Pairing of 20 active nucleons in orbits of a spherical Nilsson potential: quasi-spin bounds

Above a frozen core, the model keeps six levels (1f7/2, 1f5/2, 2p3/2, 2p1/2, 0j15/2, 0i11/2) at ε = 0, 3.3, 3.8, 5.2, 5.7, 6.1 MeV, with room for Ω = 4, 3, 2, 1, 8, 6 time-reversed pairs. All 20 nucleons are paired (seniority 0). With p_j pairs in level j, and S₊ = Σ S_j₊ creating a pair in any state,
H = 6.6 p₂ + 7.6 p₃ + 10.4 p₄ + 11.4 p₅ + 12.2 p₆ − G S₊S₋, G = 0.6 MeV.
Bound the lowest energy E in this sector.

Bounds are rounded outwards (lower ones down, upper ones up), and the terms that go into them to the safe side. Gaps come from the printed numbers, unless stated otherwise.

The levels are quasi-spins 2, 3/2, 1, 1/2, 4, 3, with S_j₊S_j₋ = p_j(Ω_j − p_j + 1). The Fermi sea p = (4, 3, 2, 1, 0, 0) gives E ≤ 45.4 − 0.6·(4·1 + 3·1 + 2·1 + 1·1) = 39.4. The total quasi-spin is ≤ 12, so its Casimir gives S₊S₋ ≤ 10·15 = 150 and E ≥ 45.4 − 0.6·150 = −44.6. The state φ that attains 150 fills each level to 5/12, and has energy (5/12)·209.8 − 90 ≤ −2.5.

Schur complement. The state φ draws 10 of 24 places without replacement, so its energy variance is (10·14/23)·[2287.08/24 − (209.8/24)²] ≤ 114.92. Orthogonal to φ the quasi-spin is ≤ 11, so S₊S₋ ≤ 9·14 and H ≥ 45.4 − 0.6·126 = −30.2. With φ's energy rounded down, the lower root of (−2.59 − E)(−30.2 − E) = 114.92 gives E ≥ −33.9.

Pair vibrations (RPA). Close the lowest three levels, with nine pairs and energy 35. Let b = S_j₋/√Ω_j above and S_j₊/√Ω_j below. Then b†b is at most the number of excitations and [b, b†] ≤ 1, so Bogoliubov's sum of squares for true bosons, if stable, still bounds H from below. Give the bosons the coupling 0.11, and bound the other 0.49 of G by the Casimir. The modes solve
4/z + 3/(z − 6.6) + 2/(z − 7.6) + 1/(10.4 − z) + 8/(11.4 − z) + 6/(12.2 − z) = 1/0.11.
At z = 9.04 the left side is at most 0.443 + 1.230 + 1.389 + 0.736 + 3.390 + 1.899 < 1/0.11, so this chemical potential is stable, and the roots below that are ≤ 0.47, 6.96 and 8.56. Their shifts from the closed levels give the zero-point energy, and the extra pair counts at the chemical potential, so E ≥ 35 + 9.04 − (0.47 − 0) − (6.96 − 6.6) − (8.56 − 7.6) − 0.49·150 ≥ −31.3.

Two-level pieces. Write H as a sum of five pieces, each with one step of the spectrum and a share of G, so that E is at least the sum of their minima. With q pairs above level k, a piece is tridiagonal in q, for two quasi-spins that Perron–Frobenius makes maximal.
k | piece | quasi-spins | q | lowest ≥
1 | 6.6 q − 0.282 S₊S₋ | 2, 10 | 6 to 10 | 7.29
2 | 1 q − 0.054 S₊S₋ | 7/2, 17/2 | 3 to 10 | −2.02
3 | 2.8 q − 0.168 S₊S₋ | 9/2, 15/2 | 1 to 10 | −10.55
4 | 1 q − 0.06 S₊S₋ | 5, 7 | 0 to 10 | −4.22
5 | 0.8 q − 0.036 S₊S₋ | 9, 3 | 0 to 6 | −4.13
Piece 1 has diagonal (13.092, 16.872, 21.78, 27.816, 34.98) and off-diagonal −0.282·(√392, √624, √648, √440). Shifted by −7.29, its pivots are 5.80, 4.21, 2.70, 1.44, 3.5 > 0.
Piece 2 has diagonal (0.192, 0.328, 0.68, 1.248, 2.032, 3.032, 4.248, 5.68) and off-diagonal −0.054·(√392, √780, √1080, √1232, √1200, √972, √560). Shifted by 2.02, its pivots are 2.21, 1.83, 1.46, 1.11, 0.809, 0.729, 2.38, 7.0 > 0.
Piece 5 has diagonal (−3.24, −2.656, −1.928, −1.056, −0.04, 1.12, 2.424) and off-diagonal −0.036·(√540, 30, √1056, √1008, √780, √420). Shifted by 4.13, its pivots are 0.890, 0.688, 0.506, 0.368, 0.543, 3.39, 6.4 > 0.
Summing all five, E ≥ −13.63.

Barta. No off-diagonal element of H is positive, so E is at least the least local energy Hψ/ψ of any ψ > 0. With the amplitude Π x_j^p_j on each placement of the 10 pairs, Hψ/ψ = Σ 2ε_j p_j − G[10 + (Σ p_j/x_j)(Σ (Ω_j − p_j) x_j)]. For x = 1, 0.696, 0.66, 0.524, 0.482, 0.461, the five lowest of the 665 fillings p and the highest are
(0, 0, 0, 0, 4, 6): 118.8 − 0.6·(10 + 21.314·9.86) ≥ −13.30
(0, 0, 0, 0, 5, 5): 118 − 0.6·(10 + 21.2195·9.839) ≥ −13.27
(0, 0, 0, 0, 6, 4): 117.2 − 0.6·(10 + 21.125·9.818) ≥ −13.25
(4, 3, 2, 1, 0, 0): 45.4 − 0.6·(10 + 13.25·6.622) ≥ −13.25
(4, 3, 2, 0, 1, 0): 46.4 − 0.6·(10 + 13.41534·6.664) ≥ −13.24
(0, 3, 2, 1, 0, 4): 94.2 − 0.6·(10 + 17.926·8.778) ≥ −6.22
So E ≥ −13.30.

The projected BCS state (S₁₊ + 0.63 S₂₊ + 0.58 S₃₊ + 0.48 S₄₊ + 0.44 S₅₊ + 0.42 S₆₊)¹⁰|0⟩/10! has a squared norm of about 24.0, the t¹⁰ coefficient of (1 + t)⁴ (1 + 0.3969 t)³ (1 + 0.3364 t)² (1 + 0.2304 t) (1 + 0.1936 t)⁸ (1 + 0.1764 t)⁶. It has ⟨p⟩ ≈ 2.89, 1.50, 0.910, 0.360, 2.55, 1.79 and, from unrounded values, Σ 2ε_j⟨p_j⟩ ≤ 71.4629 and ⟨S₊S₋⟩ ≥ 136.8839, so E ≤ 71.4629 − 0.6·136.8839 ≤ −10.667. Barta's least and greatest local energies Hψ/ψ for a converged ψ > 0 (665 components, 30 ms) give −10.676 ≤ E ≤ −10.675, with ⟨p⟩ ≈ 2.89, 1.49, 0.914, 0.354, 2.57, 1.78. That upper bound is a gain of 50.075 MeV on the sea, of which this projected state misses 0.016%.

The column G = 0.6 gives the gap from each lower bound above to −10.675, as a share of that gain. The other two use their own gains, and retuned, unrounded bounds.
method | G = 0.15 | G = 0.6 | G = 2.4 | time
Casimir | 620% | 68% | 14% | <1 ms
Schur | 592% | 46% | 1.2% | <1 ms
bosons | 162% | 41% | 9.0% | 0.1 s
two-level pieces | 91% | 5.9% | 0.26% | 90 ms
Barta | 78% | 5.2% | 0.28% | 60 ms